Torsional levels of trifluoromethyl formate

Let φ be the O–C–O–C dihedral angle of trifluoromethyl formate (SMILES O=COC(F)(F)F). In cm⁻¹, on 2π-periodic functions,

H = −(d/dφ)F(d/dφ) + V, F = 1.76 − 0.05 cos φ + 0.07 cos 2φ,
V = 1462 − 112 cos φ − 1241 cos 2φ − 109 cos 3φ.

V was fitted to MP2/def2-TZVP energies along a relaxed scan (rms error 4 cm⁻¹), and F to the inverse reduced moment of inertia; the rounded numbers define H. Let E₀ < E₁ < … be the levels whose states are even in φ. Bound the ground level E₀ and the spacings above it, and find what they prove about the shape of trifluoromethyl formate. All claims are about this model, not about experiment.

Bounds, including derived ones, the tabulated min U and any figure marked "at least", are rounded outwards (lower ones down, upper ones up). Percentages come from the printed numbers.

Between 0° and 180°, V peaks at 88° (2707.6). The well at 0° has V = 0.000 and V″ = 6057.00, so its harmonic quantum is √(2·1.78000·6057.00) = 146.843 and its harmonic ground level 73.422. The well at 180° has V = 442.000 and V″ = 3871.00, so its harmonic quantum is √(2·1.88000·3871.00) = 120.644 and its harmonic ground level 502.322.

For any S(φ), Barta's inequality with exp S gives E₀ ≥ min U, where U = V − (FS′)′ − FS′². A cosine series S makes U a polynomial in cos φ, whose minimum is checked by Sturm's theorem.

S = 38.36 cos φ gives U ≈ 192.84 − 27.44 cos φ + 0.49 cos 2φ − 123.37 cos 3φ + 25.75 cos 4φ, with the minima 68.28 at 0° and 68.50 at 123°.

S = 39.145 cos φ + 0.437 cos 2φ gives a U with the minima 72.7690 at 6° and 72.8456 at 114°.

S = 38.983583 cos φ + 0.76327843 cos 2φ − 0.12606397 cos 3φ gives a U with the minima 72.805775 at 0°, 72.805775 at 11° and 72.845525 at 53°.

cosines in S | best min U found | distance to the upper bound 72.805787, relative to the zero-point energy 72.8 | time
1 | 68.2 | 6.3% | 80 ms
2 | 72.769 | 0.051% | 100 ms
3 | 72.805775 | 1.6×10⁻⁵% | 200 ms

Excited levels need another argument. Keep cos mφ for m ≤ M. Within the omitted waves H ≥ 1.68m², and only the first 3 of them couple back, so a finite matrix bounds every level from below. That floor passes E₂ only from m ≈ √(501.9/1.68) = 17.3. The upper ends are Ritz values, and the results after this table use M = 42. Rows that would repeat the one above are left out.

M | E₀ | E₂ | time
6 | [−267, 144] | [135, 1002] | 6 ms
12 | [−68, 77] | [100, 504] | 9 ms
18 | [72.54, 72.87] | [391, 502] | 10 ms
24 | [72.80555, 72.80594] | [501.865798, 501.865807] | 20 ms
30 | [72.805786, 72.805787] | [501.865805, 501.865806] | 20 ms

In this table Barta's bound with 3 cosines is passed at M = 30. The lowest harmonic level, 73.422, is too high by at least 0.61.

With E₁ in [359.7066, 359.7067], the spacing E₁ − E₀ is 286.90 to 286.91. The same truncation works in the other sector, where the bounds are subtracted before rounding. Among sin mφ, the lowest level is 144.59 to 144.60 above E₀. E₀ is about 2634.8 below the lowest peak, at 88°.

Which levels belong to the well at 180°? A Ritz vector's residual, over the certified distance to the neighbouring levels, bounds the error in any probability (Davis–Kahan), here by 4×10⁻⁷. The weights from 88° to 180°, with its symmetric images, are:

level | energy | weight
E₀ | [72.805786, 72.805787] | ≤ 0.001
E₁ | [359.7066, 359.7067] | ≤ 0.001
E₂ | [501.865805, 501.865806] | ≥ 0.999

So E₂ is the first of these levels to lie mostly in that range, and it is below the well's rim, 2707.6. That conformer of trifluoromethyl formate is 429.06 to 429.07 cm⁻¹ above the ground level. Against the well at 0°, the minima alone would say 442.00, and the harmonic levels 428.90.

Gaps and ratios use the printed bounds unless stated. Intermediate decimals and uncertified values are each rounded from full precision.